Certifying the spin gap of a 2×4 ladder in the Hubbard model

The eight sites have one orbital each, and the 10 bonds are 1–2–3–4, 5–6–7–8, 1–5, 2–6, 3–7 and 4–8. The Hamiltonian is H = −t Σ hᵢⱼ + U Σ nᵢ↑nᵢ↓, where hᵢⱼ = Σσ (c†ᵢσ cⱼσ + h.c.) hops along a bond. Here t = 1 and U = 3, so energies are in units of t.

For eight electrons in this finite lattice model, E(S) is the lowest energy with total spin S. Which spin lies lowest, and by how much?

Bounds are rounded outwards (lower ones down, upper ones up). Gaps and percentages come from the rounded numbers.

The one-electron levels are ±2.618, ±1.618, ±0.618 and ±0.382, so eight free electrons close a shell below a gap of 0.764. Site by site, the frontier orbitals are (0.43, −0.26, −0.26, 0.43, 0.43, −0.26, −0.26, 0.43) at −0.382 and (0.43, 0.26, −0.26, −0.43, −0.43, −0.26, 0.26, 0.43) at 0.382. Sites 1, 3, 6 and 8 form one sublattice, against four in the other, so Lieb's theorem gives S = 0, but not the size of the gap. The table has the first four of the five possible spins.

S | multiplets | free electrons | E(S) ≤ (numerical eigenvector)
0 | 1,764 | −10.47 | −5.922
1 | 2,352 | −9.71 | −5.537
2 | 720 | −8.47 | −4.803
3 | 63 | −5.24 | −3.031

The trial states suggest Δ = E(1) − E(0) ≈ 0.385, but a positive lower bound on Δ needs a lower bound on E(1) above −5.922. We minimize ⟨H⟩ over moments for which ⟨A†B⟩ is a positive semidefinite matrix, and verify the dual solution in interval arithmetic. The sector enters as ⟨A†Z⟩ = 0 for Z = Σnᵢ − 8 and the total Sᶻ − S and S⁺, which annihilate a multiplet's top state. Moments are averaged over particle–hole conjugation and the four permutations of the sites that preserve H. Rung 0 draws A and B from 1, cᵢσ, nᵢ, nᵢ↑nᵢ↓, cᵢ↑cᵢ↓ and the spins Sᵢ, and each later rung adds a family, all together with adjoints, spin-rotated images and i ↔ j.

rung | added | moments | seconds | E(0) ≥ | E(1) ≥ | Δ ≥ | Δ ≤
0 | – | 48 and 78 | 0.06 | −10.473 | −9.709 | −3.787 | 4.936
1 | nᵢ↓cᵢ↑ on the 8 sites | 60 and 102 | 0.06 | −6.641 | −6.250 | −0.328 | 1.104
2 | Sᶻᵢcⱼ↑ + S⁻ᵢcⱼ↓ on the 10 bonds | 112 and 217 | 0.1 | −6.226 | −5.862 | 0.060 | 0.689
3 | Sᶻᵢcₖ↑ + S⁻ᵢcₖ↓ on the 10 pairs i, k two bonds apart | 202 and 406 | 0.3 | −6.110 | −5.782 | 0.140 | 0.573
4 | nᵢcⱼ↑ on the 10 bonds | 307 and 631 | 0.6 | −6.098 | −5.765 | 0.157 | 0.561
5 | c†ᵢσ cⱼσ′ and cᵢσ cⱼσ′ on the 10 bonds | 378 and 762 | 0.8 | −6.097 | −5.762 | 0.160 | 0.560
6 | c†ⱼ↓cᵢ↑cᵢ↓ on the 10 bonds | 508 and 1032 | 1.4 | −6.069 | −5.738 | 0.184 | 0.532

Rung 2 is the first to prove Δ > 0, and the last bracket is 90% as wide as the expected gap. For the other spins, rung 1 without the condition on S⁺ gives E(S) ≥ −5.223 for all S ≥ 2. So the ground state is a singlet, and these bounds put every other spin at least 0.184 higher. Here the sectors are small enough for verified Cholesky factorizations of H − E. With the numerical eigenvectors they give −5.9225 ≤ E(0) ≤ −5.9224 and −5.5380 ≤ E(1) ≤ −5.5379, so 0.3844 ≤ Δ ≤ 0.3846. The differences of each rung's two lower bounds, 0.391, 0.364, 0.328, 0.333, 0.335 and 0.331 from rung 1 on, are only estimates. At rung 6, a rotation-invariant mixture with only ⟨S²⟩ ≥ 2 has 508 moments and gives E(1) ≥ −6.034, a loss of 0.296. Keeping Sᶻ = 1 but dropping the condition on S⁺ gives −5.739, a loss of 0.001.

Some uncertified moments at rung 6, beside the symmetry-averaged trial states', are:

moment | S = 0, optimum | S = 0, trial | S = 1, optimum | S = 1, trial
⟨Sᶻ₁⟩ | 0.000 | 0.000 | 0.153 | 0.159
⟨Sᶻ₂⟩ | 0.000 | 0.000 | 0.097 | 0.091
⟨h₁₂⟩ | 0.872 | 0.826 | 0.927 | 0.955
⟨h₁₅⟩ | 1.096 | 1.174 | 0.890 | 0.835
⟨h₂₃⟩ | 1.131 | 1.179 | 0.901 | 0.901
⟨h₂₆⟩ | 0.548 | 0.520 | 0.611 | 0.564
electrons per orbital at −0.618 | 1.731 | 1.732 | 1.548 | 1.565
electrons per orbital at −0.382 | 1.567 | 1.629 | 1.261 | 1.194
electrons per orbital at 0.382 | 0.433 | 0.371 | 0.739 | 0.806
electrons per orbital at 0.618 | 0.269 | 0.268 | 0.451 | 0.435

For other values of U the first rungs give these lower bounds on Δ.

U | E(0) ≤ | E(1) ≤ | difference | rung 1 | rung 2 | rung 3 | rung 4 | rung 5 | rung 6
−8 | −35.025 | −29.750 | 5.275 | 3.715 | 3.925 | 4.119 | 4.330 | 4.375 | 4.685
−2 | −15.117 | −13.912 | 1.205 | 0.607 | 0.667 | 0.801 | 0.896 | 0.914 | 1.036
1 | −8.632 | −8.010 | 0.622 | 0.385 | 0.503 | 0.531 | 0.545 | 0.547 | 0.562
2 | −7.117 | −6.628 | 0.489 | −0.030 | 0.245 | 0.297 | 0.314 | 0.318 | 0.342
4 | −5.012 | −4.688 | 0.324 | −0.499 | −0.042 | 0.064 | 0.078 | 0.080 | 0.101
8 | −3.025 | −2.774 | 0.251 | −0.562 | −0.093 | 0.047 | 0.054 | 0.056 | 0.066
16 | −1.640 | −1.471 | 0.169 | −0.335 | −0.045 | 0.063 | 0.065 | 0.068 | 0.071